An angle-dependent inverse-square term in three dimensions

(a) In polar coordinates in three dimensions, let K = −∇² − 4/r + V(θ)/r² with V = 6 + 2 cos θ − 6 cos²θ (ħ²/2m = 1). Decide whether K is bounded below, and if so enclose its lowest energy E₀.
(b) As in (a), with V = 8 + 4 cos θ − 6 cos²θ.
(c) As in (a), with V = 13 + 10 cos θ − 6 cos²θ.

Bounds are rounded outwards (lower ones down, upper ones up). Gaps and percentages come from the rounded numbers as printed.

(a) Let Λ be the lowest level of the angular operator H = L² + V. The radial problem has Λ/r², so by Hardy's inequality K is bounded below if Λ > −1/4, and not if Λ < −1/4. The ground state of H has no node, so work among functions of θ alone. The angular Laplacian is Δψ = ψ″ + ψ′ cot θ, with weight sin θ. With c = cos θ ∈ [−1, 1], V = −6c² + 2c + 6.

For real W(θ), integrating ‖ψ′ + Wψ‖² by parts gives H = A†A + U, with A = d/dθ + W and U = V + div W − W², where div W = W′ + W cot θ. As A†A ≥ 0, Λ ≥ inf U, and a number lies under U if the difference can be written with no negative term. With W = (bc + a) sin θ, U = b²c⁴ + 2abc³ + (a² − b² + 3b − 6)c² + (−2ab + 2a + 2)c − a² − b + 6, and inf U is largest near a = −1.08 and b = 1.05. For W = (c − 1) sin θ,
  div W = 3c² − 2c − 1 and W² = −c⁴ + 2c³ − 2c + 1
  U = c⁴ − 2c³ − 3c² + 2c + 4
  U − 15/8 = c⁴ − 2c³ − 3c² + 2c + 17/8 = (c + 7/8)²[(1 − c)(11/4 − c) + 15/1088] + (9/272)(c + 25/48)² ≥ 0
so Λ ≥ 15/8 = 1.875.

Take ψ = 1 − 3c + 3c², so that ψ′ = (3 − 6c) sin θ. Averaging over the normalized measure, ⟨cⁿ⁺²⟩/⟨cⁿ⟩ = (n + 1)/(n + 3) and odd moments vanish, so ⟨c²⟩ = 1/3, ⟨c⁴⟩ = 1/5 and ⟨c⁶⟩ = 1/7. Then
  norm = ⟨9c⁴ − 18c³ + 15c² − 6c + 1⟩ = 9/5 + 5 + 1 = 39/5
  kinetic = ⟨−36c⁴ + 36c³ + 27c² − 36c + 9⟩ = −36/5 + 9 + 9 = 54/5
  potential = ⟨−54c⁶ + 126c⁵ − 72c⁴ − 42c³ + 72c² − 34c + 6⟩ = −54/7 − 72/5 + 24 + 6 = 276/35
and Λ ≤ (54/5 + 276/35)/(39/5) = 218/91 < 2.396.

So K is bounded below. Its Friedrichs extension has E₀ = −16/(1 + 2√(Λ + 1/4))², which increases with Λ: E₀ ≥ −16/(1 + 2√(17/8))² = −16/(1 + √34/2)² > −1.044 and E₀ ≤ −16/(1 + 2√(963/364))² < −0.884.

So −1.044 ≤ E₀ ≤ −0.884, a gap of 17% of the binding energy. Numerically (uncertified) E₀ ≈ −0.9253. On the same scale the lower bound misses it by 13%, and the upper by 4.5%.

(b) With c = cos θ ∈ [−1, 1], V = −6c² + 4c + 8.

With W = (bc + a) sin θ, U = b²c⁴ + 2abc³ + (a² − b² + 3b − 6)c² + (−2ab + 2a + 4)c − a² − b + 8, and inf U is largest near a = −2.02 and b = 0.331. For W = (3c/8 − 2) sin θ,
  div W = 9c²/8 − 4c − 3/8 and W² = −9c⁴/64 + 3c³/2 − 247c²/64 − 3c/2 + 4
  U = 9c⁴/64 − 3c³/2 − 65c²/64 + 3c/2 + 29/8
  U − 324/125 = (c + 4/5)²[(1 − c)(507/320 − 9c/64) + 13/800] + (43/800)(c + 2/5)² ≥ 0
so Λ ≥ 324/125 = 2.592.

Take ψ = 1 − 4c + 4c², so that ψ′ = (4 − 8c) sin θ. Averaging over the normalized measure, ⟨cⁿ⁺²⟩/⟨cⁿ⟩ = (n + 1)/(n + 3) and odd moments vanish, so ⟨c²⟩ = 1/3, ⟨c⁴⟩ = 1/5 and ⟨c⁶⟩ = 1/7. Then
  norm = ⟨16c⁴ − 32c³ + 24c² − 8c + 1⟩ = 16/5 + 8 + 1 = 61/5
  kinetic = ⟨−64c⁴ + 64c³ + 48c² − 64c + 16⟩ = −64/5 + 16 + 16 = 96/5
  potential = ⟨−96c⁶ + 256c⁵ − 144c⁴ − 112c³ + 154c² − 60c + 8⟩ = −96/7 − 144/5 + 154/3 + 8 = 1766/105
and Λ ≤ (96/5 + 1766/105)/(61/5) = 62/21 < 2.953.

So K is bounded below. Its Friedrichs extension has E₀ = −16/(1 + 2√(Λ + 1/4))², which increases with Λ: E₀ ≥ −16/(1 + 2√(1421/500))² > −0.838 and E₀ ≤ −16/(1 + 2√(269/84))² < −0.763.

So −0.838 ≤ E₀ ≤ −0.763, a gap of 9.2% of the binding energy. Numerically (uncertified) E₀ ≈ −0.8111. On the same scale the lower bound misses it by 3.3%, and the upper by 5.9%.

(c) With c = cos θ ∈ [−1, 1], V = −6c² + 10c + 13.

With W = a sin θ, U = (a² − 6)c² + (2a + 10)c + 13 − a², and inf U is largest near a = −2.91. For W = −(29/10) sin θ,
  div W = −29c/5 and W² = 841/100 − 841c²/100
  U = 241c²/100 + 21c/5 + 459/100
  U − 11/4 = 241c²/100 + 21c/5 + 46/25 = (241/100)(c + 210/241)² + 61/6025 ≥ 0
so Λ ≥ 11/4 = 2.75.

Take ψ = 1 − 6c + 6c², so that ψ′ = (6 − 12c) sin θ. Averaging over the normalized measure, ⟨cⁿ⁺²⟩/⟨cⁿ⟩ = (n + 1)/(n + 3) and odd moments vanish, so ⟨c²⟩ = 1/3, ⟨c⁴⟩ = 1/5 and ⟨c⁶⟩ = 1/7. Then
  norm = ⟨36c⁴ − 72c³ + 48c² − 12c + 1⟩ = 36/5 + 16 + 1 = 121/5
  kinetic = ⟨−144c⁴ + 144c³ + 108c² − 144c + 36⟩ = −144/5 + 36 + 36 = 216/5
  potential = ⟨−216c⁶ + 792c⁵ − 540c⁴ − 384c³ + 498c² − 146c + 13⟩ = −216/7 − 108 + 166 + 13 = 281/7
and Λ ≤ (216/5 + 281/7)/(121/5) = 2917/847 < 3.444.

So K is bounded below. Its Friedrichs extension has E₀ = −16/(1 + 2√(Λ + 1/4))², which increases with Λ: E₀ ≥ −16/(1 + 2√3)² > −0.803 and E₀ ≤ −16/(1 + 2√(12515/3388))² < −0.681.

So −0.803 ≤ E₀ ≤ −0.681, a gap of 16% of the binding energy. Numerically (uncertified) E₀ ≈ −0.7863. On the same scale the lower bound misses it by 2.1%, and the upper by 13%.